Handy–Bessis bounds for the asymmetric double well 2x⁴ − 2x³ − x²

A particle on the whole line has H = ½p² + V, with V = 2x⁴ − 2x³ − x² and ħ = m = 1. V has a local minimum of −1.00 at x ≈ 1.00; a local minimum of −0.0234 at x ≈ −0.250; a local maximum of 0 at x = 0. Bound the lowest level, E₀.

Bounds, including derived ones, are rounded outwards (lower ones down, upper ones up). Widths come from the printed numbers.

The lowest state has no node, so μₜ = ∫xᵗψ dx are the moments of a positive measure. For a test function h, (H − E)h = R with
  R = −0.5h″ + (2x⁴ − 2x³ − x² − E)h.
At E = E₀, ∫Rψ dx = 0. Taking h = xᵗ gives
  2μₜ₊₄ − 2μₜ₊₃ − μₜ₊₂ − Eμₜ − 0.5t(t − 1)μₜ₋₂ = 0
With μ₀ = 1, in terms of E, μ₁, μ₂ and μ₃,
  μ₄ = 0.5E + 0.5μ₂ + μ₃
  μ₅ = 0.5E + 0.5Eμ₁ + 0.5μ₂ + 1.5μ₃
  μ₆ = 0.5 + 0.75E + 0.5Eμ₁ + 0.75μ₂ + 0.5Eμ₂ + 2μ₃
  μ₇ = 0.5 + E + 1.5μ₁ + 0.75Eμ₁ + μ₂ + 0.5Eμ₂ + 2.75μ₃ + 0.5Eμ₃

Their Hankel matrix must be positive. For instance,
  μ₂μ₄ − μ₃² = 0.5Eμ₂ + 0.5μ₂² + μ₂μ₃ − μ₃² ≥ 0
Where that fails, some h has R > 0, which the integral above forbids at E₀. At E = −0.5,
  h = x⁴ − 2x³ − 4x² + 4.4x + 8.3
  h″ = 12x² − 12x − 8
  R = 2x⁸ − 6x⁷ − 5x⁶ + 18.8x⁵ + 12.3x⁴ − 22x³ − 16.3x² + 8.2x + 8.15
R is positive, with minimum 0.077 at x ≈ 1.05. As h > 0 too, the local energy E + R/h exceeds E, and E₀ > −0.5 (Barta).
At E = 0.8,
  h = x⁶ − 3x⁵ − 10x⁴ + 20x³ + 50x² − 34x − 67
  h″ = 30x⁴ − 60x³ − 120x² + 120x + 100
  R = 2x¹⁰ − 8x⁹ − 15x⁸ + 63x⁷ + 69.2x⁶ − 185.6x⁵ − 123x⁴ + 182x³ + 87x² − 32.8x + 3.6
R is positive, with minimum 1.2 at x ≈ 0.138. Here h changes sign at x ≈ −1.18 and 1.50. Kept only where h < 0, so that hR < 0, the test function is a trial state of energy below E, so E₀ < 0.8.
The table has the best bounds found as more moments are used, each with an exactly checked h. Diagonalization guides the search for E. The interval's width is relative to the first excitation energy, E₁ − E₀ ≈ 1.68.

moments up to | matrix size | E₀ | width | seconds
x⁴ | 3 | ≥ −1.01 | — | 0.02
x⁶ | 4 | ≥ −1.01 | — | 0.02
x⁸ | 5 | ≥ −0.46 | — | 0.02
x¹⁰ | 6 | [−0.12, 0.65] | 0.46 | 0.04
x¹² | 7 | [−0.11, 0.34] | 0.27 | 0.04
x¹⁴ | 8 | [0.12, 0.34] | 0.13 | 0.04
x¹⁶ | 9 | [0.147, 0.212] | 0.039 | 0.05
x²⁰ | 11 | [0.1758, 0.190] | 0.0085 | 0.1
x²⁴ | 13 | [0.1788, 0.1806] | 0.0011 | 0.1
x²⁸ | 15 | [0.17937, 0.17968] | 1.8×10⁻⁴ | 0.2
x³² | 17 | [0.179570, 0.179606] | 2.1×10⁻⁵ | 0.2
x⁴⁰ | 21 | [0.17959238, 0.17959303] | 3.9×10⁻⁷ | 0.5

Any positive factor may multiply both the measure and the test function, which changes the recursion. With moments up to x¹⁴, and factors scaled to the diagonalized state's size:

factor | E₀ | width
exp(−0.2x²) | [0.12, 0.228] | 0.064
exp(−0.5x²) | [0.132, 0.199] | 0.040
exp(−x²) | [0.172, 0.205] | 0.020

With the factor exp(−x²),
  R = −0.5h″ + 2xh′ + (2x⁴ − 2x³ − 3x² + 1 − E)h
  2μₜ₊₄ − 2μₜ₊₃ − 3μₜ₊₂ + [(2t + 1) − E]μₜ − 0.5t(t − 1)μₜ₋₂ = 0
At E = −0.1,
  h = x⁴ + 4x³ + 6x² + 4x + 5.7
  h′ = 4x³ + 12x² + 12x + 4
  h″ = 12x² + 24x + 12
  R = 2x⁸ + 6x⁷ + x⁶ − 16x⁵ − 5.5x⁴ + 5x³ + 7.5x² + 0.4x + 0.27
R is positive, with minimum 0.26 at x ≈ −0.0274. Also h > 0, so E₀ > −0.1.
At E = 0.3,
  h = x⁶ + x⁵ − 2x⁴ − 5x³ − 4.4x² − 5.4x − 6.1
  h′ = 6x⁵ + 5x⁴ − 8x³ − 15x² − 8.8x − 5.4
  h″ = 30x⁴ + 20x³ − 24x² − 30x − 8.8
  R = 2x¹⁰ − 9x⁸ − 9x⁷ + 19.9x⁶ + 23.7x⁵ − 20.6x⁴ − 15.1x³ + 9.62x² + 0.42x + 0.13
R is positive, with minimum 0.13 at x ≈ −0.0208. Here h changes sign at x ≈ −1.31 and 2.07, so E₀ < 0.3.

moments up to | E₀ with this factor | width | seconds
x⁴ | ≥ −2.76 | — | 0.02
x⁶ | [−0.42, 1.24] | 0.99 | 0.03
x⁸ | [−0.03, 0.65] | 0.40 | 0.03
x¹⁰ | [−0.02, 0.27] | 0.17 | 0.04
x¹² | [0.12, 0.24] | 0.071 | 0.05
x¹⁴ | [0.172, 0.205] | 0.020 | 0.06
x¹⁶ | [0.172, 0.1833] | 0.0067 | 0.07
x²⁰ | [0.17939, 0.1804] | 6.0×10⁻⁴ | 0.1
x²⁴ | [0.17953, 0.179618] | 5.2×10⁻⁵ | 0.1
x²⁸ | [0.1795883, 0.1795960] | 4.6×10⁻⁶ | 0.2
x³² | [0.17959244, 0.17959307] | 3.8×10⁻⁷ | 0.3

Together, these bounds put E₀ in [0.17959244, 0.17959303].

Perturbation theory about the oscillator 2x², whose lowest state is exp(−x²), multiplies that state by 1 + h₁ + h₂ + …, with
  h₁ = (12x + 9x² + 8x³ − 6x⁴)/24
  h₂ = (2250x² + 360x³ + 1635x⁴ − 576x⁵ + 20x⁶ − 480x⁷ + 180x⁸)/5760
Its partial sums, of the terms as rounded, compare with the best bounds on E₀ as follows.

order | energy term | sum | (sum − nearer bound)/(E₁ − E₀)
0 and 1 | 0.625 | 0.6250 | 0.27
2 | −25/64 ≈ −0.3906 | 0.2344 | 0.033
3 | 183/512 ≈ 0.3574 | 0.5918 | 0.25
4 | ≈ −1.6805 | −1.0887 | −0.75
5 | ≈ 7.1031 | 6.0144 | 3.5
6 | ≈ −37.5817 | −31.5673 | −19

Let E* be the lowest level for V = 2x⁴ − x³ − x². With test functions exp(−x²) h,
  R = −0.5h″ + 2xh′ + (2x⁴ − x³ − 3x² + 1 − E)h
  2μₜ₊₄ − μₜ₊₃ − 3μₜ₊₂ + [(2t + 1) − E]μₜ − 0.5t(t − 1)μₜ₋₂ = 0
  μ₄ = −0.5 + 0.5E + 1.5μ₂ + 0.5μ₃
  μ₅ = −0.25 + 0.25E − 1.5μ₁ + 0.5Eμ₁ + 0.75μ₂ + 1.75μ₃
  μ₆ = −0.375 + 0.875E − 0.75μ₁ + 0.25Eμ₁ + 0.125μ₂ + 0.5Eμ₂ + 1.625μ₃
At E = 0.4,
  h = x⁶ − 3x⁵ − 10x⁴ + 20x³ + 40x² + 24x + 68
  h′ = 6x⁵ − 15x⁴ − 40x³ + 60x² + 80x + 24
  h″ = 30x⁴ − 60x³ − 120x² + 120x + 80
  R = 2x¹⁰ − 7x⁹ − 20x⁸ + 59x⁷ + 102.6x⁶ − 83.8x⁵ − 109x⁴ + 22x³ + 40x² + 2.4x + 0.8
R is positive, with minimum 0.76 at x ≈ −0.0309. Also h > 0, so E* > 0.4.
At E = 0.57,
  h = x⁶ + 10x⁵ + 30x⁴ − 34x³ − 63x² − 40x − 140
  h′ = 6x⁵ + 50x⁴ + 120x³ − 102x² − 126x − 40
  h″ = 30x⁴ + 200x³ + 360x² − 204x − 126
  R = 2x¹⁰ + 19x⁹ + 47x⁸ − 128x⁷ − 169.57x⁶ + 189.3x⁵ + 186.9x⁴ − 58.62x³ − 39.09x² + 4.8x + 2.8
R is positive, with minimum 0.37 at x ≈ −0.316. Here h changes sign at x ≈ −1.57 and 1.89, so E* < 0.57.
Moments up to x³² put E* in [0.51277999, 0.51278015], and E* − E₀ in [0.33318696, 0.33318771].